Random isotopes in a harmonic body-centred cubic lattice: the zero-point energy

Atoms of mass 1 on an infinite body-centred cubic lattice move in three dimensions. A spring along the unit vector d costs ½K(d·(x_i − x_j))², with K = 2 to first neighbours (4 springs per atom) and K = 1 to second neighbours (3 springs per atom). Independently, with probability 1/2, each atom has its mass multiplied by 4.
Bound the quantum ground-state energy per atom, e, with ħ = 1.

Bounds and ranges, including those in percent, are rounded outwards (lower ends down, upper ends up). Gaps and other percentages come from the printed bounds.

Let ξ = 1 or 1/4 be the factor on an atom's inverse mass, so that ξ_k = ⟨ξᵏ⟩ = 5/8, 17/32, 65/128, 257/512. With D the force-constant matrix in mass-weighted coordinates, e = ½ tr √D per atom. This is 3.92508 to 3.92579 if every ξ = 1, and 1.96254 to 1.96290 if every ξ = 1/4. It is jointly concave in the ξ's and, as a trace norm, jointly convex in their square roots. By Jensen's inequality, the uniform crystal with ξ = 5/8 gives e ≤ 3.1037, and that with ξ = 9/16 = ⟨√ξ⟩² gives e ≥ 2.9438. The latter is also the energy of two pure domains, up to rounding.

At most μ₀ = 3 modes per atom can have ω > 0. The moments μ_k = tr Dᵏ per atom are sums over closed walks on the atoms. Staying has the matrix weight Σ K ddᵀ/m, and stepping along a spring −K ddᵀ/m. Using one atom j times brings a factor ξ_j:
μ₁ = 22ξ₁ = 55/4
μ₂ = (484/3)ξ₂ + 38ξ₁² = 9653/96
μ₃ = (10648/9)ξ₃ + 836ξ₁ξ₂ + 32ξ₁³ = 510445/576
μ₄ = (234256/27)ξ₄ + (73568/9)ξ₁ξ₃ + (37990/9)ξ₂² + (4900/3)ξ₁²ξ₂ + (2816/27)ξ₁⁴ = 19573747/2304

Now 2e sums ω over the modes, and μ_k sums ω²ᵏ. By Hölder's inequality, e ≤ ½√(μ₀μ₁) ≤ 3.2114 and e ≥ ½√(μ₁³/μ₂) ≥ 2.5423. Polynomials that are nonnegative for ω ≥ 0 and have no odd power beyond ω, summed over the modes, do better:
(ω − 1.5)²(ω − 3)²(ω² + 9ω + 24.75) = ω⁶ − 27ω⁴ + 379.6875ω² − 820.125ω + 501.1875 ≥ 0, so 1640.25e ≤ 501.1875μ₀ + 379.6875μ₁ − 27μ₂ + μ₃, or e ≤ 2.9847.
ω(ω − 2)²(ω − 3)²(31ω³ + 310ω² + 1111ω + 1500) = 31ω⁸ − 842ω⁶ + 8623ω⁴ − 50004ω² + 54000ω ≥ 0, so 108000e ≥ 50004μ₁ − 8623μ₂ + 842μ₃ − 31μ₄, or e ≥ 2.8083.

Such polynomials with n double roots need the moments up to μ_2n, and the best roots are Gauss nodes. The moments are exact, from an expansion in the fluctuations of ξ with the listed number of terms.
n | μ_2n/μ_(2n−1) | terms | e ≥ | e ≤ | gap/upper bound | seconds from n − 1 to n
2 | 9.59 | 6564 | 2.823 | 2.984 | 5.4% | 0.02
3 | 10.4 | 101584 | 2.911 | 2.960 | 1.7% | 0.3
4 | 10.9 | 1436340 | 2.9343 | 2.9543 | 0.68% | 4
The moments haven't caught up with the lower bound from uniform crystals, and 2.9438 ≤ e ≤ 2.9543.

The random mixture lies at most 0.36% above two pure domains. At other probabilities, with n = 3 or the domains for the lower bound:
probability | μ₁ | μ₂ | e ≥ | e ≤ | excess over domains
0.1 | 20.35 | 178.72 | 3.7288 (domains) | 3.7380 | at most 0.25%
0.25 | 17.875 | 57065/384 | 3.4344 (domains) | 3.4473 | at most 0.38%
0.75 | 9.625 | 21185/384 | 2.4531 (domains) | 2.4681 | at most 0.61%
0.9 | 7.15 | 29.222 | 2.1587 (domains) | 2.1692 | at most 0.49%